A lower bound on the ²D energy of Ge²⁵⁺, starting from three moments of the distance between electrons

In Ge²⁵⁺, N = 7 electrons move around a fixed nucleus of charge Z = 32. In atomic units their nonrelativistic Hamiltonian is H = Σ h_i + Σ 1/r_ij, with h = −½∇² − Z/r and the second sum over the 21 pairs. We bound E, the lowest energy with total spin S = 1/2, orbital angular momentum L = 2 and even parity, in the continuum and not just in a basis set. H conserves those and the z components of S and L, so we fix them all. States and levels of H always mean those of this sector. Working is shown rounded, but the final bounds have been verified in interval arithmetic from the exact integrals. Bounds on E are rounded outwards, and the windows between them come from the printed numbers. Some other working uses unrounded values, so its last digits may not match, and a number printed as zero may only be small.

Shells and pairs
The levels of h are −Z²/2n², which is −512 for the K shell (1s) and −128 for the L shell (2s and 2p). Call everything orthogonal to them external, or X. There h ≥ −Z²/18 = −56.9. The lowest occupation of the shells is K²L⁵, with a one-electron energy of −(13/8)Z² = −1664. Its only ²D term comes from the configuration 1s² 2s 2p⁴.

The mean of any function of r₁₂ in a pair state is a combination of the direct and exchange radial integrals F^k and G^k of its k-th Legendre component. For Z = 1 these are:
integral | r₁₂ | 1/r₁₂ | 1/r₁₂²
F⁰(1s,1s) | 35/16 | 5/8 | 2/3
F⁰(1s,2s) | 1007/162 | 17/81 | 0.09007
G⁰(1s,2s) | −896/19683 | 16/729 | 512/10935
F⁰(1s,2p) | 2549/486 | 59/243 | 0.08833
G¹(1s,2p) | −896/2187 | 112/2187 | 256/3645
F⁰(2s,2s) | 2167/256 | 77/512 | 4/105
F⁰(2s,2p) | 2001/256 | 83/512 | 17/420
G¹(2s,2p) | −837/256 | 45/512 | 3/56
F⁰(2p,2p) | 1815/256 | 93/512 | 11/210
F²(2p,2p) | −165/256 | 45/512 | 2/21

They scale as 1/Z, Z and Z². Here are the pair states at Z = 32, with the mean number of pairs that the ²D term has in each.
pair | number | integrals | ⟨r₁₂⟩ | ⟨1/r₁₂⟩ | ⟨1/r₁₂²⟩
1s² ¹S | 1 | F⁰ | 0.06836 | 20.00 | 682.7
1s2s ¹S | 1/2 | F⁰ + G⁰ | 0.1928 | 7.418 | 140.2
1s2s ³S | 3/2 | F⁰ − G⁰ | 0.1957 | 6.014 | 44.28
1s2p ¹P° | 2 | F⁰ + (1/3)G¹ | 0.1596 | 8.316 | 114.4
1s2p ³P° | 6 | F⁰ − (1/3)G¹ | 0.1682 | 7.223 | 66.48
2s² ¹S | 0 | F⁰ | 0.2645 | 4.812 | 39.01
2s2p ¹P° | 1 | F⁰ + (1/3)G¹ | 0.2102 | 6.125 | 59.73
2s2p ³P° | 3 | F⁰ − (1/3)G¹ | 0.2783 | 4.250 | 23.16
2p² ¹S | 1/3 | F⁰ + (2/5)F² | 0.2135 | 6.938 | 92.65
2p² ³P | 3 | F⁰ − (1/5)F² | 0.2256 | 5.250 | 34.13
2p² ¹D | 8/3 | F⁰ + (1/25)F² | 0.2208 | 5.925 | 57.54
The pairs 2s² ¹S and 2p² ¹S have the same symmetry. The element between them, −G¹(2s,2p)/√3, is 0.05899 for r₁₂ and −1.624 for 1/r₁₂.

The upper bound
Summed over the pairs, the repulsion is 20.00 + (1/2)·7.418 + (3/2)·6.014 + 2·8.316 + 6·7.223 + 6.125 + 3·4.250 + (1/3)·6.938 + 3·5.250 + (8/3)·5.925 = 145.4, so the hydrogenic state has the energy −1518.6. With Z − q in place of Z in its orbitals, it has −(13/8)(Z² − q²) + 4.545(Z − q). That is least at q = 1.40, and gives E ≤ −1521.7. Hydrogenic orbitals with the separate charges 31.6 for 1s, 30.2 for 2s and 29 for 2p, made orthogonal in order of n, give E ≤ −1523.8.

A first lower bound
Bazley's inequality says that 1/r₁₂ ≥ Π(Π r₁₂ Π)⁻¹Π for any projector Π on pair states. For each pair we may choose Π according to where the other electrons are, since that commutes with everything that acts on the pair. Take Π to project on the KK, KL or LL pair states, whichever makes the number of K electrons 2. The resulting Hamiltonian conserves the occupation of the shells. With two K electrons, each pair within the K and L shells keeps a repulsion of 1/⟨r₁₂⟩. The exception is 2s² ¹S with 2p² ¹S, whose 2 × 2 matrix has to be inverted. That gives them 4.029 and 4.991, with −1.113 between them. All other pairs keep nothing.

In K²L⁵ the repulsion kept is 14.63 + (1/2)·5.186 + (3/2)·5.111 + 2·6.264 + 6·5.946 + 4.757 + 3·3.593 + (1/3)·4.991 + 3·4.433 + (8/3)·4.530 = 115.7, which gives an energy of −1548.3. In K²L⁴X, the K and L electrons must have spin 0 or 1. Of such terms, 1s² 2s² 2p² with 1s² 2p⁴ ³P keeps the least repulsion, 14.63 + 5.186 + 3·5.111 + 6.264 + 3·5.946 + 4.029 + 4.757 + 3·3.593 + 4.433 = 83.2 in 1s² 2s² 2p², likewise 89.8 in 1s² 2p⁴, and −0.6 between them. The lower eigenvalue of that matrix is 83.2. In the same way, each other occupation that occurs in the sector has a floor under its energy.
occupation | one-electron energy ≥ | lowest term | repulsion kept | floor
K²L⁴X | −1592.9 | 1s² 2s² 2p² with 1s² 2p⁴ ³P | 83.2 | −1509.7
K²L³X² | −1521.8 | 1s² 2s² 2p with 1s² 2p³ ²P° | 58.8 | −1462.9
KL⁶ | −1280.0 | – | 0 | −1280.0
KL⁵X | −1208.9 | – | 0 | −1208.9
KL⁴X² | −1137.8 | – | 0 | −1137.8
L⁶X | −824.9 | – | 0 | −824.9
L⁵X² | −753.8 | – | 0 | −753.8
Of the remaining occupations that symmetry doesn't rule out, K²L²X³ has the lowest floor, −1411.7.
Every floor is higher, so E ≥ −1548.4.

Spending the spare energy
The other occupations have energy to spare, and we can trade it for more repulsion in the lowest one. Write V = 1/r₁₂, W = Π(Π r₁₂ Π)⁻¹Π and Q = 1 − Π. Bazley's inequality loses Δ = ΠVΠ − W. For any operator Y, expanding (1 − r₁₂Y)†V(1 − r₁₂Y) ≥ 0 gives V ≥ Y + Y† − Y†r₁₂Y. With Y = (1 − τ)W + τVΠ, that is V ≥ ΠVΠ − (1 − τ)²Δ + τ(QVΠ + ΠVQ). The last term takes the pair out of Π, and we remove it by completing a square with any κ > 0:
V ≥ ΠVΠ − (1 − τ)²Δ − τ²σ²/κ − κQ, where σ² = ΠV²Π − (ΠVΠ)².
The best τ is Δκ/(Δκ + σ²), which recovers τΔ. In return, a pair that is outside Π now attracts with strength κ. We use this only where the other electrons' shells are those of K²L⁵ less a pair in Π, with its own κ and τ for KK, KL and LL pairs, and keep Bazley's inequality elsewhere.

For example, 1s2p ³P° has Δ = 7.223 − 1/0.1682 = 1.28 and σ² = 66.48 − 7.223² = 14.3. For small κ a class of pairs recovers about κΔ²/σ². Q can be divided as well. Let a pair with both electrons external pay κ′ in place of κ. If σ′² is the share of σ² that comes from such states, then σ²/κ becomes (σ² − σ′²)/κ + σ′²/κ′. Finding σ′² takes further exact integrals, beyond the three moments. Summed over the pairs:
pairs | Δ | σ² | σ′² | Δ²/σ²
KK | 5.37 | 283 | 196 | 0.10
KL | 14.2 | 231 | 85.7 | 0.88
LL | 10.2 | 131 | 75.4 | 0.79

Each other occupation pays for every pair whose removal leaves the same shells as removing a pair from K²L⁵. Its spare energy, the height of its floor above −1548.3, has to cover both that payment and the gain in the bound.
occupation | spare energy | payment
K²L⁴X | 38.6 | 2κ_KL + 4κ_LL
K²L³X² | 85.4 | κ′_LL
KL⁶ | 268.3 | 6κ_KK + 15κ_KL
KL⁵X | 339.4 | κ_KK + 5κ_KL
KL⁴X² | 410.5 | κ′_KL
L⁶X | 723.4 | 6κ_KK
L⁵X² | 794.5 | κ′_KK

The occupation with the least to spare for each payment is K²L⁴X. A unit of its spare energy buys at first 0.88/2 = 0.44 from KL pairs or 0.79/4 = 0.20 from LL pairs, if κ′ = κ. It pays nothing for KK pairs, so only the other occupations limit κ_KK. We optimize the prices in several forms, to two digits, and note which occupation has the least left over.
form | κ_KK | κ_KL | κ_LL | κ′_KK | κ′_KL | κ′_LL | least left over | gain
all equal | 5.2 | 5.2 | 5.2 | 5.2 | 5.2 | 5.2 | K²L⁴X | 6.9
only KK pairs | 44 | 0 | 0 | 44 | 0 | 0 | KL⁶ | 2.4
only KK and KL pairs | 4.5 | 15 | 0 | 4.5 | 15 | 0 | K²L⁴X | 7.3
only KK and LL pairs | 43 | 0 | 8 | 43 | 0 | 8 | K²L⁴X | 6.3
κ′ = κ in each class | 22 | 8.5 | 3.2 | 22 | 8.5 | 3.2 | K²L⁴X | 8.5
all free | 25 | 7 | 3 | 780 | 390 | 72 | K²L⁴X | 12.4

The proof
KK pairs: σ²/κ is 86.5/25 + 196/780 = 3.71, so take τ = 0.59 ≈ 5.37/(5.37 + 3.71). The loss is 0.41²·5.37 + 0.59²·3.71 = 2.19.
KL pairs: σ²/κ is 145/7 + 85.7/390 = 21.0, so take τ = 0.40 ≈ 14.2/(14.2 + 21.0). The loss is 0.60²·14.2 + 0.40²·21.0 = 8.48.
LL pairs: σ²/κ is 55.6/3 + 75.4/72 = 19.6, so take τ = 0.34 ≈ 10.2/(10.2 + 19.6). The loss is 0.66²·10.2 + 0.34²·19.6 = 6.69.
So K²L⁵ keeps a repulsion of 145.4 − 17.3 = 128.1, for an energy of −1535.9. After paying, the lowest other floors are −1509.7 − 2·7 − 4·3 = −1535.7 for K²L⁴X, −1280.0 − 6·25 − 15·7 = −1535.0 for KL⁶ and −1462.9 − 72 = −1534.9 for K²L³X².

Result
−1536.0 ≤ E ≤ −1523.8. The window of 12.2 is 8.4% of the hydrogenic state's repulsion, where Bazley's inequality alone left 24.6.